Delsarte–Yudin bounds for 80 particles on the sphere S¹⁹ with the inverse-cube repulsion 1/r³

N = 80 classical particles lie on the unit sphere in ℝ²⁰, and r is the chord between two. The energy E sums 1/r³ over all 3160 pairs, and E₀ is its minimum.

Bounds are rounded outwards (lower ones down, upper ones up). Gaps come from the printed bounds, and shares of the gap are rounded so that they add up.

With t = x·y = 1 − r²/2, a pair has f(t) = 1/(2 − 2t)^(3/2). The zonal polynomials of S¹⁹ are P₁ = t, P₂ = (20t² − 1)/19, P₃ = (22t³ − 3t)/19, P₄ = (176t⁴ − 44t² + 1)/133, … By the addition theorem, each structure factor S_k = 1 + (1/40) Σ_pairs P_k(t) is a sum of squares. For h = Σ c_k P_k,
E = 3200 c₀ − 40 h(1) + Σ_pairs (f − h) + 40 Σ_(k≥1) c_k S_k,
so E₀ ≥ 3200 c₀ − 40 h(1) if h ≤ f and c₁, c₂, … ≥ 0.

Where should h touch f? The uniform moments are ⟨t^j⟩ = 0, 1/20, 0, 3/440, … If S₁ to S_m vanished, a particle's 79 partners would have Σ t^j = 80⟨t^j⟩ − 1 = −1, 3, −1, −5/11, … up to j = m. Rule m, the Gauss or Radau quadrature for these sums, puts w partners at each root t of a polynomial. As f's derivatives are nonnegative, its Hermite interpolant there is an h ≤ f. Each has c_k ≥ 0, and proves E₀ ≥ 40 Σ w f. The last column is the rule's own 1 + Σ w P_(m+1)(t), which no real configuration can make negative. All entries are calculated from the unrounded t and w.
m | polynomial | t (w) | f(t) | lower bound | S_(m+1)
1 | 79t + 1 | −0.013 (79) | 0.3469 | 1096.3 | −3.1
2 | (t + 1)(39t − 1) | −1 (2.95), 1/39 (76.05) | 0.1250, 0.3676 | 1132.9 | −2.3
3 | 59t² + 19t − 2 | −0.406 (15.54), 0.084 (63.46) | 0.2122, 0.4030 | 1154.85 | 1.2
At m = 4 the rule needs w = −7.5 at t = −1. Rule 3 has S₅ = 1.3, S₆ = 0.92, S₇ = 0.93, S₈ = 1.0, S₉ = 1.0, and nothing negative up to k = 16, so by duality those degrees add nothing.

For an explicit h of degree 3, round the nodes to −0.4, −0.4, 0.1, 0.1 (doubled where h is tangent). Calculated unrounded and shown to 5 decimals, f's divided differences are
order 0: 0.21343, 0.21343, 0.41409, 0.41409
order 1: 0.22868, 0.40131, 0.69014
order 2: 0.34525, 0.57768
order 3: 0.46485
h = 0.21343 + 0.22868(t + 0.4) + 0.34525(t + 0.4)² + 0.46485(t + 0.4)²(t − 0.1)
= 0.35271 + 0.54207t + 0.67065t² + 0.46485t³
= 0.38624 + 0.60546 P₁ + 0.63711 P₂ + 0.40146 P₃.
Here f − h = (t + 0.4)²(t − 0.1)² f⁽⁴⁾(ξ)/24 ≥ 0, h(1) = 2.03027 and E₀ ≥ 1154.7.

The best of 619 numerical descents has, numerically, 19 kinds of site, with t from −0.715 to 0.268. Its verified energy gives 1154.85 ≤ E₀ ≤ 1157.83. Random positions average 1247.68, so the correlation energy (the amount that the upper bound saves) is 89.85. Relative to the correlation energy, the gap is 68% at degree 1, 28% at 2 and 3.3% at 3.

Of the remaining gap of 2.98, Σ (f − h) supplies 89.9% (all shares are uncertified, and from unrounded values). Here the trial's pairs are assigned to the relaxed optimum's nearest shell in t:
r | partners, relaxed | partners, trial | share of gap
1.354 | 63.5 | 66.15 | 66.6%
1.677 | 15.5 | 12.85 | 23.3%
The S_k supply 10.1%. Forbidding P_k at degree 3 adds the last column to the relative gap. A 0 means zero within the solvers' tolerance.
k | c_k | relaxed S_k | trial S_k | share of gap | loss
1 | 0.601 | 0 | 3.1×10⁻⁷ | under 0.1% | 538%
2 | 0.624 | 0 | 0.0074 | 6.2% | 65%
3 | 0.382 | 0 | 0.0077 | 3.9% | 24%

No slack term can exceed the gap, so a ground state has every r ≥ 0.6 (by interval bounds on the last f − h; the trial's least is 1.210) and S₁ ≤ 2.98/(40c₁) ≤ 0.13, or |Σx| ≤ 3.3.